Temple and Lehmann bounds for the Haken exciton potential in the p wave

In the continuum in three dimensions, H = −½∇² + V(r) in atomic units, with V(r) = −(1 + 0.25(e^(−2r) + e^(−4r)))/r. Bound the lowest level E with ℓ = 1, using N-term polynomials in r times r² e^(−0.5r) or in r² times r² e^(−0.05r²) as reduced radial functions. Errors are relative to the binding energy.

Bounds are rounded outwards (lower ones down, upper ones up), and Temple's parameter ρ is rounded down. Errors and the gap come from the printed numbers.

Temple's bound, E ≥ ⟨H⟩ − σ²/(ρ − ⟨H⟩) with σ² = ⟨H²⟩ − ⟨H⟩², follows from (H − E)(H − ρ) ≥ 0. It needs a ρ above ⟨H⟩ and no higher than the rest of this sector's spectrum. Interval arithmetic shows V + 1/r² ≥ −0.05699 + 0.00204288/sinh²(0.16r) − 0.23789568 sech²(0.16r). That Pöschl–Teller potential, a constant plus ½[α²s(s − 1)/sinh²(αr) − α²b(b + 1) sech²(αr)] with α = 0.16, s = 1.14 and b = 3.84, adds ½[−α²(b − s − 2n)²] to that constant for n nodes. It therefore has its second level at −0.05699 + ½[−(0.16·0.7)²] ≈ −0.06326, so take ρ = −0.064. For reference, node counting gives −0.12591247 < E < −0.12591246. The tables give the N-term Ritz upper bound, that state's variance and Temple bound, and Lehmann's lower bound. Brackets give errors from the middle of the node count's interval.

For u = r² e^(−0.5r), Hu/u = −0.125 − 0.25e^(−2r)/r − 0.25e^(−4r)/r. ⟨e^(−2r)/r⟩ = 1/324 ≈ 0.00308642 and ⟨e^(−4r)/r⟩ = 1/2500 = 0.0004, so ⟨H⟩ ≈ −0.1258716. The square is 0.015625 + 0.0625e^(−2r)/r + 0.0625e^(−4r)/r² + 0.0625e^(−4r)/r + 0.125e^(−6r)/r² + 0.0625e^(−8r)/r², so ⟨H²⟩ ≈ 0.01562500 + 0.00019290 + 0.00004167 + 0.00002500 + 0.00003037 + 0.00000714 ≈ 0.01592208 and σ² ≈ 0.00007842. Temple subtracts 0.00007842/0.06187 ≈ 0.001267.
With u normalized and ru added, the matrices of 1, H and H² are S ≈ [[1, 5], [5, 30]], H ≈ [[−0.125872, −0.626109], [−0.626109, −3.25179]] and G ≈ [[0.0159221, 0.0798833], [0.0798833, 0.429938]]. From the unrounded entries, Ritz's equation is λ² + 0.15337095λ + 0.0034592755 ≈ 0. Lehmann's bound, the best Temple bound in the span, is the root below ρ of det(G − ρH − λ(H − ρS)), here λ² + 0.015304979λ − 0.014147773 ≈ 0.
N | Ritz | its σ² | its Temple bound | Lehmann
1 | −0.125871 (0.033%) | 0.0000784 | −0.1272 (1.0%) | −0.1272 (1.0%)
2 | −0.125893 (0.015%) | 0.0000672 | −0.1270 (0.86%) | −0.12685 (0.74%)
3 | −0.125900 (0.0099%) | 0.0000556 | −0.12680 (0.70%) | −0.12652 (0.48%)
4 | −0.1259047 (0.0062%) | 0.0000437 | −0.12662 (0.56%) | −0.12639 (0.38%)
6 | −0.1259094 (0.0024%) | 0.0000244 | −0.12631 (0.32%) | −0.12615 (0.19%)
8 | −0.1259112 (0.0010%) | 0.0000127 | −0.12612 (0.16%) | −0.12602 (0.085%)
At N = 8 (90 ms), the Ritz state's innermost 1% of probability carries 95% of σ², and its outermost 1% carries under 1%. The node count's ρ = −0.0559 would take Lehmann's bound to −0.125969 (0.045%).

For u = r² e^(−0.05r²), Hu/u = −1/r + 0.25 − 0.005r² − 0.25e^(−2r)/r − 0.25e^(−4r)/r. ⟨1/r⟩ = 2√10/(15√π) ≈ 0.2378832, ⟨r²⟩ = 25, ⟨e^(−2r)/r⟩ ≈ 0.001190356 and ⟨e^(−4r)/r⟩ ≈ 0.00009916389, so ⟨H⟩ ≈ −0.1132056. The square is 1/r² − 0.5/r + 0.0625 + 0.01r − 0.0025r² + 0.000025r⁴ + 0.5e^(−2r)/r² − 0.125e^(−2r)/r + 0.0025r e^(−2r) + 0.5625e^(−4r)/r² − 0.125e^(−4r)/r + 0.0025r e^(−4r) + 0.125e^(−6r)/r² + 0.0625e^(−8r)/r², so ⟨H²⟩ ≈ 0.0666667 − 0.1189416 + 0.0625000 + 0.0475766 − 0.0625000 + 0.0218750 + 0.0004628 − 0.0001488 + 0.0000100 + 0.0000779 − 0.0000124 + 0.0000003 + 0.0000053 + 0.0000011 ≈ 0.0175729 and σ² ≈ 0.0047574. Temple subtracts 0.0047574/0.049206 ≈ 0.09668.
Adding r²u gives S ≈ [[1, 25], [25, 875]], H ≈ [[−0.113206, −2.88369], [−2.88369, −70.8614]] and G ≈ [[0.0175729, 0.397726], [0.397726, 11.6123]]. From the unrounded entries, Ritz's equation is λ² + 0.102926λ − 0.00117513 ≈ 0. Lehmann's is λ² + 0.0497164λ − 0.0301653 ≈ 0.
N | Ritz | its σ² | its Temple bound | Lehmann
1 | −0.1132 (10%) | 0.00476 | −0.210 (67%) | −0.210 (67%)
2 | −0.1132 (10%) | 0.00459 | −0.207 (64%) | −0.201 (60%)
3 | −0.1217 (3.3%) | 0.00331 | −0.180 (43%) | −0.162 (29%)
4 | −0.1219 (3.2%) | 0.00336 | −0.180 (43%) | −0.161 (28%)
6 | −0.1239 (1.6%) | 0.00280 | −0.171 (36%) | −0.150 (19%)
8 | −0.1247 (0.96%) | 0.00243 | −0.165 (31%) | −0.145 (15%)
At N = 8 (1.5 s), the Ritz state's innermost 1% of probability carries 75% of σ², and its outermost 1% carries 2%.

With ρ = −0.064, the tables give at best −0.12602 ≤ E ≤ −0.1259112, a gap of 0.086%.